Ground-state bootstrap of a loop of three Josephson junctions

Superconducting islands 1 and 2 and the ground, 0, are joined by the junctions 1–0, 1–2 (area 0.5, flux phase π) and 2–0. A junction of the default area, 1, has capacitance C and Josephson energy 0.5, in units of e²/2C. A further capacitance 2C joins each of 1–0 and 2–0. H = 4nᵀc⁻¹n + V, where c is the capacitance matrix in units of C, nⱼ = −i ∂/∂φⱼ counts Cooper pairs, with no cut-off, and
  V = −0.5 cos φ₁ − 0.5 cos φ₂ + 0.25 cos(φ₁ − φ₂).
Bound the ground energy E₀ on both sides.

Bounds, including derived ones, are rounded outwards (lower ones down, upper ones up). Gaps and growth factors come from the printed numbers, and keep two significant digits.

Here c = [3.5, −0.5; −0.5, 3.5], so the charging energy is (7n₁² + 2n₁n₂ + 7n₂²)/6. The ground state is invariant under (φ₁, φ₂) → (−φ₁, −φ₂) and (φ₁, φ₂) → (φ₂, φ₁). For an angle θ, write i[H, θ] = 2κm with [θ, m] = i, and V′ = i[m, V]. The stationarity of m sin tθ is the recursion 2κt⟨m cos tθ m⟩ = ⟨V′ sin tθ⟩ − ½κt³⟨cos tθ⟩. For instance, at t = 1:
  θ = φ₁: κ = 7/6, m = (7n₁ + n₂)/7, V′ = (7 sin φ₁ + sin φ₂ − 3 sin(φ₁ − φ₂))/14
    ⟨m cos θ m⟩ = (21 − 49⟨cos φ₁⟩ − 9⟨cos φ₂⟩ − 21⟨cos 2φ₁⟩ − 3⟨cos(φ₁ + φ₂)⟩ + 3⟨cos(φ₁ − φ₂)⟩ + 9⟨cos(2φ₁ − φ₂)⟩)/196
  θ = φ₁ − φ₂: κ = 2, m = 0.5n₁ − 0.5n₂, V′ = 0.25 sin φ₁ − 0.25 sin φ₂ − 0.25 sin(φ₁ − φ₂)
    ⟨m cos θ m⟩ = (−1 + ⟨cos φ₁⟩ + ⟨cos φ₂⟩ − 8⟨cos(φ₁ − φ₂)⟩ − ⟨cos(2φ₁ − φ₂)⟩ − ⟨cos(φ₁ − 2φ₂)⟩ + ⟨cos(2φ₁ − 2φ₂)⟩)/32

For a real periodic F, H is the local energy ε = (H exp F)/exp F plus a positive form in the operators ∂ⱼ − ∂ⱼF. Take
  F = 0.3 cos φ₁ + 0.3 cos φ₂ − 0.09 cos(φ₁ − φ₂)
  ∂₁F = −0.3 sin φ₁ + 0.09 sin(φ₁ − φ₂)
  ∂₂F = −0.3 sin φ₂ − 0.09 sin(φ₁ − φ₂)
  ε = −0.1131 − 0.123 cos φ₁ − 0.123 cos φ₂ + 0.0525 cos 2φ₁ + 0.015 cos(φ₁ + φ₂) + 0.055 cos(φ₁ − φ₂) + 0.0525 cos 2φ₂ − 0.027 cos(2φ₁ − φ₂) − 0.027 cos(φ₁ − 2φ₂) + 0.0081 cos(2φ₁ − 2φ₂)
A sum of squares proves ε ≥ −0.264, so E₀ ≥ −0.264. With more harmonics,
  F = 0.35 cos φ₁ + 0.35 cos φ₂ − 0.01 cos 2φ₁ − 0.1 cos(φ₁ − φ₂) − 0.01 cos 2φ₂
  ε = (−18406 − 5820 cos φ₁ − 5820 cos φ₂ + 2975 cos 2φ₁ + 1970 cos(φ₁ + φ₂) + 3550 cos(φ₁ − φ₂) + 2975 cos 2φ₂ − 980 cos 3φ₁ − 140 cos(2φ₁ + φ₂) − 4060 cos(2φ₁ − φ₂) − 140 cos(φ₁ + 2φ₂) − 4060 cos(φ₁ − 2φ₂) − 980 cos 3φ₂ + 28 cos 4φ₁ + 240 cos(3φ₁ − φ₂) + 8 cos(2φ₁ + 2φ₂) + 1192 cos(2φ₁ − 2φ₂) + 240 cos(φ₁ − 3φ₂) + 28 cos 4φ₂)/120000
Now ε ≥ −0.234, so E₀ ≥ −0.234.

At level L, an operator O combines products of up to L of V's exponentials, and of up to L − 1 with one nⱼ. Every state has ⟨O†O⟩ ≥ 0, and the ground state is stationary and has ⟨O†[H, O]⟩ ≥ 0 too. The least and greatest ⟨H⟩ that they allow bound E₀, by exactly checked semidefinite duals. The gap is from the lower bound to the best trial energy, relative to the energy gained from V, −E₀ ≈ 0.178.

L | operators | lower, from ⟨O†O⟩ alone | lower | upper | gap | seconds
1 | 9 | −0.265 | −0.200 | none | 0.12 | 0.08
2 | 33 | −0.1811 | −0.178445 | 0.195 | 1.8×10⁻⁴ | 0.2
3 | 75 | −0.178467 | −0.178412159 | 0.144 | 1.1×10⁻⁸ | 1

Trial states give E₀ ≤ −0.1691 (a product state) and E₀ ≤ −0.178412157 (all |nⱼ| ≤ 15). The bootstrap's upper bound can't pass about 0.12, the ground energy with n shifted by (0.5, 0.5), whose commutators are the same. With constraints left out at level 2:

restriction | lower | distance from the best trial energy grows by
no exponential multiplies an nⱼ | −0.1813 | ×88
⟨O†[H, O]⟩ ≥ 0 only at level 1, stationarity kept | −0.1808 | ×73
no product of two exponentials | −0.1827 | ×130
no new operator uses φ₁ or φ₂ | −0.197 | ×570
no new operator uses φ₁ − φ₂ | −0.1798 | ×42

The constraints bound other means too. The last two columns are uncertified.

mean of | certified at level 2, with ⟨H⟩ ≤ the trial energy | an optimum of ⟨O†O⟩ ≥ 0 at level 1 | product state
cos φ₁ | [0.3147, 0.3176] | 0.42 | 0.32
cos(φ₁ − φ₂) | [0.0165, 0.0203] | 0.061 | 0.11
n₁² | [0.05645, 0.05745] | 0.060 | 0.055
n₁n₂ | [0.00058, 0.00100] | 0.0027 | 0 within 10⁻⁴

The mean of 0.25 cos(φ₁ − φ₂) is provably positive, so that term is frustrated. O = −sin φ₁ + sin φ₂ − 0.1 sin(φ₁ − φ₂) has zero mean, ⟨O[H, O]⟩ ≤ 1.265 and ⟨O²⟩ ≥ 1.117, so E₁ − E₀ ≤ 1.133 (diagonalization gives 1.088). With a flux phase of 0 on junction 1–2 instead, level 2 and a trial state put E₀ in [−0.25254, −0.25242], lower by at least 0.0740. With a flux phase of π/2 on junction 1–2 instead, level 2 and a trial state put E₀ in [−0.21700, −0.21693], lower by at least 0.0385. Second-order perturbation theory gives −0.2299, which is provably too low.